Energy bounds for the spin-½ XXZ chain with bonds from the substitution A → AB, B → BABB

An infinite chain has spins Sₙ of length ½ (ħ = 1). A bond of type A adds 0.5 (SˣₙSˣₙ₊₁ + SʸₙSʸₙ₊₁) + SᶻₙSᶻₙ₊₁ to H, and one of type B adds SˣₙSˣₙ₊₁ + SʸₙSʸₙ₊₁ + 2 SᶻₙSᶻₙ₊₁. The letters are those of the infinite word that A → AB, B → BABB generates. Bound the ground-state energy per site, e.

Bounds are rounded outwards (lower ones down, upper ones up). Gaps come from the printed bounds.

The word begins ABBABBBABBABBABBBABBBABB. The letter counts transform by [[1, 1], [1, 3]], with leading eigenvalue 2 + √2, so A and B have frequencies (2 − √2)/2 and √2/2. Counting longer words in the substituted ones gives theirs likewise. Share each term equally among the windows of three spins that hold it. H is the sum of the windows' operators, so e is at least the mean of their lowest levels.

bonds | frequency | operator | lowest level
AB | (2 − √2)/2 | 0.25 (Sˣ₁Sˣ₂ + Sʸ₁Sʸ₂) + 0.5 Sᶻ₁Sᶻ₂ + 0.5 (Sˣ₂Sˣ₃ + Sʸ₂Sʸ₃) + Sᶻ₂Sᶻ₃ | −(3 + √33)/16 ≈ −0.5465
BA | (2 − √2)/2 | 0.5 (Sˣ₁Sˣ₂ + Sʸ₁Sʸ₂) + Sᶻ₁Sᶻ₂ + 0.25 (Sˣ₂Sˣ₃ + Sʸ₂Sʸ₃) + 0.5 Sᶻ₂Sᶻ₃ | −(3 + √33)/16 ≈ −0.5465
BB | −1 + √2 | 0.5 (Sˣ₁Sˣ₂ + Sʸ₁Sʸ₂) + Sᶻ₁Sᶻ₂ + 0.5 (Sˣ₂Sˣ₃ + Sʸ₂Sʸ₃) + Sᶻ₂Sᶻ₃ | −(1 + √3)/4 ≈ −0.6830

So e ≥ −0.6031.

On four spins equal shares give −0.6298. Shares may depend on the word, if they still add up along the chain. These optimized and rounded ones do better:

bonds | frequency | operator | lowest level
ABB | (2 − √2)/2 | 0.1 (Sˣ₁Sˣ₂ + Sʸ₁Sʸ₂) + 0.3 Sᶻ₁Sᶻ₂ + 0.5 (Sˣ₂Sˣ₃ + Sʸ₂Sʸ₃) + 1.1 Sᶻ₂Sᶻ₃ + 0.3 (Sˣ₃Sˣ₄ + Sʸ₃Sʸ₄) + 0.6 Sᶻ₃Sᶻ₄ | −0.6590
BAB | (2 − √2)/2 | 0.2 (Sˣ₁Sˣ₂ + Sʸ₁Sʸ₂) + 0.3 Sᶻ₁Sᶻ₂ + 0.3 (Sˣ₂Sˣ₃ + Sʸ₂Sʸ₃) + 0.4 Sᶻ₂Sᶻ₃ + 0.2 (Sˣ₃Sˣ₄ + Sʸ₃Sʸ₄) + 0.3 Sᶻ₃Sᶻ₄ | −0.4100
BBA | (2 − √2)/2 | 0.3 (Sˣ₁Sˣ₂ + Sʸ₁Sʸ₂) + 0.6 Sᶻ₁Sᶻ₂ + 0.5 (Sˣ₂Sˣ₃ + Sʸ₂Sʸ₃) + 1.1 Sᶻ₂Sᶻ₃ + 0.1 (Sˣ₃Sˣ₄ + Sʸ₃Sʸ₄) + 0.3 Sᶻ₃Sᶻ₄ | −0.6590
BBB | (−4 + 3√2)/2 | 0.3 (Sˣ₁Sˣ₂ + Sʸ₁Sʸ₂) + 0.6 Sᶻ₁Sᶻ₂ + 0.4 (Sˣ₂Sˣ₃ + Sʸ₂Sʸ₃) + 0.8 Sᶻ₂Sᶻ₃ + 0.3 (Sˣ₃Sˣ₄ + Sʸ₃Sʸ₄) + 0.6 Sᶻ₃Sᶻ₄ | −0.7

So e ≥ −0.5911.

On five spins equal shares give −0.5795. These optimized and rounded ones do better:

bonds | frequency | operator | lowest level
ABBA | 3 − 2√2 | 0.25 (Sˣ₁Sˣ₂ + Sʸ₁Sʸ₂) + 0.5 Sᶻ₁Sᶻ₂ + Sˣ₂Sˣ₃ + Sʸ₂Sʸ₃ + 2 Sᶻ₂Sᶻ₃ + Sˣ₃Sˣ₄ + Sʸ₃Sʸ₄ + 2 Sᶻ₃Sᶻ₄ + 0.25 (Sˣ₄Sˣ₅ + Sʸ₄Sʸ₅) + 0.5 Sᶻ₄Sᶻ₅ | −1.6273
ABBB | (−4 + 3√2)/2 | 0.25 (Sˣ₁Sˣ₂ + Sʸ₁Sʸ₂) + 0.5 Sᶻ₁Sᶻ₂ + 0.75 (Sˣ₂Sˣ₃ + Sʸ₂Sʸ₃) + 1.5 Sᶻ₂Sᶻ₃ + 0.5 (Sˣ₃Sˣ₄ + Sʸ₃Sʸ₄) + Sᶻ₃Sᶻ₄ + 0.25 (Sˣ₄Sˣ₅ + Sʸ₄Sʸ₅) + 0.5 Sᶻ₄Sᶻ₅ | −1.1483
BABB | (2 − √2)/2 | 0 | 0
BBAB | (2 − √2)/2 | 0 | 0
BBBA | (−4 + 3√2)/2 | 0.25 (Sˣ₁Sˣ₂ + Sʸ₁Sʸ₂) + 0.5 Sᶻ₁Sᶻ₂ + 0.5 (Sˣ₂Sˣ₃ + Sʸ₂Sʸ₃) + Sᶻ₂Sᶻ₃ + 0.75 (Sˣ₃Sˣ₄ + Sʸ₃Sʸ₄) + 1.5 Sᶻ₃Sᶻ₄ + 0.25 (Sˣ₄Sˣ₅ + Sʸ₄Sʸ₅) + 0.5 Sᶻ₄Sᶻ₅ | −1.1483

So e ≥ −0.5579.

From above, cut the chain into blocks in symmetrized ground states, so that cut bonds average to zero. For example, open blocks have ground energies −0.500 for A, −1.000 for B, −1.750 for ABB, −2.045 for BAB and −2.186 for BBB. Optimized cuts give e ≤ −0.457 for blocks of up to 2 spins, −0.501 for 4, −0.524 for 6, −0.526 for 8, −0.531 for 10, −0.531 for 12 and −0.533 for 14. With up to six, the main blocks are BBABB (52% of the spins) and BBB (48%). After 5 substitutions A and B become blocks of 232 and 560 spins that tile the chain with the frequencies of A and B. On them, matrix-product states of bond dimension 16 have energies of at most −124.97 and −302.27, so the mean energy over the mean length gives e ≤ −0.5396.

In the optimized lower bounds below, each window may pass to the next any operator on their common spins, which can beat the shares printed above. A gap is the distance to −0.5396, as a fraction of |e| ≈ 0.5396.

spins | words | equal shares | gap | optimized | gap | time
3 | 3 | −0.6031 | 12% | −0.6031 | 12% | 0.1 s
4 | 4 | −0.6298 | 17% | −0.590 | 9.3% | 0.2 s
5 | 5 | −0.5795 | 7.4% | −0.5577 | 3.4% | 0.5 s
6 | 6 | −0.590 | 9.3% | −0.5575 | 3.3% | 1 s
7 | 7 | −0.569 | 5.4% | −0.5490 | 1.7% | 8 s

Hence −0.5490 ≤ e ≤ −0.5396. The lower bound comes from the optimized windows of seven spins in this table, by a separate certificate that is not printed.